Band minimum with Rashba spin–orbit coupling, in a centred rectangular lattice with plane group cm

A spin-½ particle in the infinite plane has H = p² + 0.6 p₁σy − 0.6 p₂σx + V, where p₁ and p₂ are the components of −i∇ along ∇x and across it (on the side of ∇y), and

V = 0.6 C₁ − 0.4 C₂ + 0.4 C₃
C₁ = cos x sin y
C₂ = cos 2y
C₃ = sin 2y

The coordinates are the phases bᵢ·r of the conventional cell's reciprocal basis, so ∇² = ∂x² + 0.5∂y², with energies in units of ħ²b₁²/2m. Reciprocal vectors G = (h, j) have integer entries with h + j even, and |G|² = h² + 0.5j². Bound its least energy E₁ over all Bloch vectors.

Bounds are rounded outwards (lower ones down, upper ones up), and squared distances are rounded up. Percentages come from the printed numbers.

Term by term V ≥ −(0.6×1 + 0.4×1 + 0.4×1) = −1.4, and subdividing the cell proves V ≥ v = −0.857. First bound E₀, the least energy of p² + V, whose eigenfunction is positive and so fully symmetric.

function | t = p² | mean square
f₁ = 1 | 0 | 1
f₂ = cos x cos y | 1.5 | 1/4
f₃ = cos x sin y | 1.5 | 1/4
f₄ = cos 2y | 2 | 1/2
f₅ = sin 2y | 2 | 1/2
f₆ = cos 2x | 4 | 1/2
f₇ = cos x cos 3y | 5.5 | 1/4
f₈ = cos x sin 3y | 5.5 | 1/4
f₉ = cos 2x cos 2y | 6 | 1/4

C₁f₁ = f₃
C₂f₁ = f₄
C₃f₁ = f₅
Vf₁ = 0.6 f₃ − 0.4 f₄ + 0.4 f₅
C₁f₃ = (1/4) f₁ − (1/4) f₄ + (1/4) f₆ − (1/4) f₉
C₂f₃ = −(1/2) f₃ + (1/2) f₈
C₃f₃ = (1/2) f₂ − (1/2) f₇
Vf₃ = 0.15 f₁ + 0.2 f₂ + 0.2 f₃ − 0.15 f₄ + 0.15 f₆ − 0.2 f₇ − 0.2 f₈ − 0.15 f₉

Orthogonal to f₁ and f₃, p² + V ≥ t + v ≥ 1.5 − 0.857 = 0.643. So E = −0.16 is a lower bound if the Schur complement of p² + V − E on f₁ and f₃ is nonnegative. Each other function lowers that by at most the product of its couplings over t + v − E, which leaves [[a, b], [b, c]], with
a = 0.16 − 0.16/1.303 ≥ 0.0372
c = 0.465 − 0.01/0.803 − 0.01125/1.303 − 0.01125/3.303 − 0.02/4.803 − 0.005625/5.303 ≥ 0.4352
|b| = |0.15 − 0.03/1.303| ≤ 0.127
As a > 0 and ac ≥ b², E₀ ≥ −0.16. From above, f₁ + u f₃ has energy (0.3 u + 0.425 u²)/(1 + 0.25 u²), and u = −0.34 gives E₀ ≤ −0.051. More functions give −0.1209 ≤ E₀ ≤ −0.1208.

Without V the least energy is min [p² − 0.6 |p|] = −0.09, so E₁ ≥ −0.947. Multiplying the minimizing spinor plane wave by that eigenfunction gives E₁ ≤ E₀ − 0.09 ≤ −0.210. Completing squares, H = (p₁ + 0.3σy)² + (p₂ − 0.3σx)² − 0.18 + V. A gauge field, even a matrix one, can't bring the kinetic energy below that of the spinor's modulus, so this diamagnetic inequality gives E₁ ≥ E₀ − 0.18 ≥ −0.301. Or give a share s of p² to the spin terms and the rest to V, and add the two parts' least energies. These rows include the best of s = 0.1, 0.2, …, 0.9:

s | spin part ≥ | lattice part ≥ | E₁ ≥
0.3 | −0.300 | −0.163 | −0.463
0.5 | −0.180 | −0.212 | −0.392
0.7 | −0.129 | −0.302 | −0.431

V's symmetries, with the spin turned to match, and time reversal leave 1/4 of the zone, a quadrilateral with corners Γ = (0, 0), (0, 1), (3/4, 0) and (1/4, 1). Keep 86 spinor waves, and use H ≥ p² − 0.6 |p| − 0.857 on the rest, with |p| ≥ |G| − max |k|, in a Schur complement at energy 0.6, to get a lower matrix. Cut the domain into cells, and let μ be the lower matrix's least eigenvalue at k, which is at most the lowest band there. For any point c, μ − |k − c|² is concave in k, so its least value at the corners bounds the whole cell. With rounded entries, eight triangles give E₁ ≥ −0.245:

corners | μ there | c | squared distance to c | least difference
Γ, (0, 1/2), (1/8, 1/2) | −0.145, −0.217, −0.216 | (0.06, 0.39) | 0.080, 0.010, 0.011 | −0.227
Γ, (3/8, 0), (1/4, 1/4) | −0.145, −0.222, −0.224 | (0.29, 0.11) | 0.091, 0.014, 0.012 | −0.236
Γ, (1/2, 1/2), (1/8, 1/2) | −0.145, −0.143, −0.216 | (0.22, 0.32) | 0.100, 0.095, 0.026 | −0.245
(0, 1/2), (0, 1), (1/8, 1/2) | −0.217, −0.094, −0.216 | (0.06, 0.5) | 0.004, 0.129, 0.005 | −0.223
(1/8, 1/2), (0, 1), (1/4, 1) | −0.216, −0.094, −0.133 | (0.15, 0.6) | 0.006, 0.103, 0.090 | −0.223
(1/8, 1/2), (1/2, 1/2), (1/4, 1) | −0.216, −0.143, −0.133 | (0.22, 0.57) | 0.012, 0.081, 0.094 | −0.228
(1/4, 1/4), (3/8, 0), (1/2, 1/2) | −0.224, −0.222, −0.143 | (0.33, 0.15) | 0.012, 0.014, 0.091 | −0.236
(3/8, 0), (3/4, 0), (1/2, 1/2) | −0.222, −0.133, −0.143 | (0.44, 0.09) | 0.009, 0.101, 0.088 | −0.234

Ritz's value at about (0.305, 0), found by the bisection below, gives E₁ ≤ −0.225922. The slack is the distance to the best upper bound, as a share of E₀ − E₁ ≈ 0.105. Now bisect the worst cell repeatedly, each half keeping its parent's bound if that is better. Here the corner values and distances aren't rounded.

method | E₁ ≥ | slack | time
diamagnetic | −0.301 | 72% | –
sharing, s = 0.5 | −0.392 | 158% | –
two triangles | −0.347 | 115% | 14 ms
eight triangles | −0.241 | 14% | 85 ms
30 triangles | −0.22654 | 0.59% | 0.3 s
120 triangles | −0.225923 | 0.00095% | 1.3 s

So −0.225923 ≤ E₁ ≤ −0.225922. At Γ the band is at least −0.145, so the minimum isn't there. The spin terms gain between 1.16 and 1.17 times what they do without V. At other couplings:

spin–orbit terms times | E₀ − E₁ | without V | a near-best k
0.5 | [0.025, 0.026] | 0.023 | (0.15, 0.01)
1 | [0.105, 0.106] | 0.090 | (0.30, 0)
1.5 | [0.247, 0.249] | 0.203 | (0.52, 0.01)